First hole band in a continuum model of alternately twisted trilayer MoS₂ at 1.5°

Take a moiré period of 12.1 nm and a mass of 0.55 mₑ, rounded so that a wave p = (h, j), in reciprocal vectors 60° apart, costs 25|p|² = 25(h² + hj + j²) meV. Summing over g = (1, 0), (−1, 1), (0, −1), and with illustrative couplings, one valley's holes see −22 Σ cos(g·r + 90°) in layer 1, −44 Σ cos(g·r − 90°) in layer 2 and −22 Σ cos(g·r + 90°) in layer 3. Tunnelling out of layer 2 multiplies by −9 Σ exp(iq·r), over q = (−1/3, −1/3), (2/3, −1/3), (−1/3, 2/3). Bloch vector k has p = k + G + K in layers 1 and 3 and k + G − K in layer 2, with K = (1/3, 1/3). G is any reciprocal vector. With bands E₁(k) ≤ E₂(k) ≤ …, bound the first one's width W and the gap Δ = min E₂ − max E₁, and test whether the band is topological.

Bounds not marked as approximate are rounded outwards (lower ones down, upper ones up), scaled squared distances up and margins down. Percentages and bounds on W and Δ come from the printed numbers.

The potential is at least −114.4 and the tunnelling at most 38.2 in norm, so H ≥ 25|p|² − 152.6. Using that on the waves beyond a cutoff, in the Schur complement, gives a lower matrix to set against Ritz's. At Γ and ±K, combine each wave with its turns by 120°, which takes (1, 0) to (−1, 1), and by 240°, weighted by 1, ωᵐ and ω²ᵐ, with ω = exp(2πi/3). H conserves this rotation index m, and the waves with |p|² ≤ 1/3 give these small matrices:

k | m | layer: diagonal entry | size of coupling | lowest level ≤ | with more waves
Γ | 0 | 1: 25/3 − 22 cos 90° = 25/3; 2: 25/3 − 44 cos 90° = 25/3; 3: 25/3 − 22 cos 90° = 25/3 | 18, 18 | −17.1225 | [−27.4812, −27.4811]
Γ | 1 | 1: 25/3 − 22 cos 210° ≈ 27.3859; 2: 25/3 − 44 cos 210° ≈ 46.4385; 3: 25/3 − 22 cos 210° ≈ 27.3859 | 9, 9 | 21.0141 | [−24.6366, −24.6365]
Γ | 2 | 1: 25/3 − 22 cos 330° ≈ −10.7192; 2: 25/3 − 44 cos 330° ≈ −29.7718; 3: 25/3 − 22 cos 330° ≈ −10.7192 | 9, 9 | −36.1436 | [−65.2438, −65.2437]
K | 0 | 1: 25/3 − 22 cos 90° = 25/3; 2: 0; 3: 25/3 − 22 cos 90° = 25/3 | 9√3, 9√3 | −18.2690 | [−65.3153, −65.3152]
K | 1 | 1: 25/3 − 22 cos 330° ≈ −10.7192; 3: 25/3 − 22 cos 330° ≈ −10.7192 | 0 | −10.7192 | [−25.0266, −25.0265]
K | 2 | 1: 25/3 − 22 cos 210° ≈ 27.3859; 3: 25/3 − 22 cos 210° ≈ 27.3859 | 0 | 27.3859 | [−24.0157, −24.0156]
−K | 0 | 1: 0; 2: 25/3 − 44 cos 90° = 25/3; 3: 0 | 9√3, 9√3 | −18.2690 | [−31.2024, −31.2023]
−K | 1 | 2: 25/3 − 44 cos 330° ≈ −29.77178 | – | −29.7717 | [−65.2319, −65.2318]
−K | 2 | 2: 25/3 − 44 cos 210° ≈ 46.4385 | – | 46.4385 | [−23.2196, −23.2195]

In the whole zone |k| ≤ 1/√3, and one lower matrix serves for all levels below −24 if the omitted waves lie higher:

waves | omitted waves at least | upper − lower for E₁ and E₂ at the corners
36 | 25(√(13/3) − 1/√3)² − 152.6 ≈ −96 | no bound
63 | 25(√(19/3) − 1/√3)² − 152.6 ≈ −59 | no bound
108 | 25(√(31/3) − 1/√3)² − 152.6 ≈ 21 | up to about 0.71
162 | 25(√(49/3) − 1/√3)² − 152.6 ≈ 147 | up to about 0.0077
270 | 25(√(76/3) − 1/√3)² − 152.6 ≈ 344 | up to about 1.5×10⁻⁵

The rotations and a mirror with complex conjugation leave 1/6 of the zone, a triangle with corners Γ = (0, 0), K′ = (2/3, −1/3) and K = (1/3, 1/3) (K′ is equivalent to −K). Cut it into cells, and let μ ≤ E₁ be the lower matrix's least eigenvalue. For any point c, μ − 25|k − c|² is concave in k, so its least value at the corners bounds the whole cell. With rounded entries, four triangles give E₁ ≥ −66.8724:

corners | μ there | c | 25 × squared distance to c | least difference
Γ, (1/3, −1/6), (1/6, 1/6) | −65.2438, −65.2465, −65.2744 | (0.17, 0) | 0.7225, 0.6809, 0.6809 | −65.9663
(1/6, 1/6), (1/3, −1/6), K | −65.2744, −65.2465, −65.3153 | (0.33, 0.09) | 0.5009, 1.6259, 1.5009 | −66.8724
(1/3, −1/6), (1/2, 0), K | −65.2465, −65.2705, −65.3153 | (0.33, 0.09) | 1.6259, 0.5425, 1.5009 | −66.8724
(1/3, −1/6), K′, (1/2, 0) | −65.2465, −65.2319, −65.2705 | (0.5, −0.16) | 0.7234, 0.7234, 0.6400 | −65.9699

From above, freeze each cell's lowest state at its centre. Its energy is convex in k, so the corners prove E₁ ≤ −63.6071:

corners | frozen state's energy there
Γ, (1/3, −1/6), (1/6, 1/6) | −64.5438, −64.5535, −64.5704
(1/6, 1/6), (1/3, −1/6), K | −65.0466, −63.6096, −63.7136
(1/3, −1/6), (1/2, 0), K | −63.6071, −65.0420, −63.7160
(1/3, −1/6), K′, (1/2, 0) | −64.5504, −64.5286, −64.5649

E₂ is bounded from below like E₁, after adding to the lower matrix a large multiple of the projector on the centre's lowest state, which has rank one. Conversely, E₁ ≤ −65.31525 at K, E₁ ≥ −65.23181 at K′ and E₂ ≤ −31.20230 at −K, so Δ ≤ 34.02951 and W ≥ 0.08344. The slack is the distance to that, as a share of it. Now bisect the worst cell repeatedly, each half keeping its parent's bound if that is better. Here the corner values and distances aren't rounded.

triangles, at most | min E₁ ≥ | max E₁ ≤ | min E₂ ≥ | W ≤ | slack | time
4 | −66.8436 | −63.6071 | −31.3083 | 3.2365 | 3779% | 2.2 s
16 | −65.6890 | −64.8240 | −31.2024 | 0.8650 | 937% | 10 s
64 | −65.3792 | −65.1317 | −31.2024 | 0.2475 | 197% | 24 s
256 | −65.3156 | −65.2222 | −31.2024 | 0.0934 | 12% | 77 s
1024 | −65.31526 | −65.23179 | −31.20234 | 0.08347 | 0.036% | 310 s

So 0.08344 ≤ W ≤ 0.08347 and 34.02945 ≤ Δ ≤ 34.02951 meV. The band is isolated, with Δ/W ≥ 407, and has m = 2, 0 and 1 at Γ, K and −K. Up to sign, their sum is the Chern number modulo 3, so that is a multiple of 3, perhaps zero.

As the bias (half of which is added to layer 1, and half taken from the last layer) varies from its 0 meV, these are the lowest state's m and the least margin by which it lies below the next:

bias | Γ | K | −K
0 | 2, by 37 | 0, by 40 | 1, by 34
5 | 2, by 37 | 0, by 38 | 1, by 33
15 | 2, by 33 | 0, by 33 | 1, by 31
40 | 2, by 21 | 0, by 21 | 1, by 20
80 | 2, by 2.7 | 0, by 2.0 | 1, by 1.1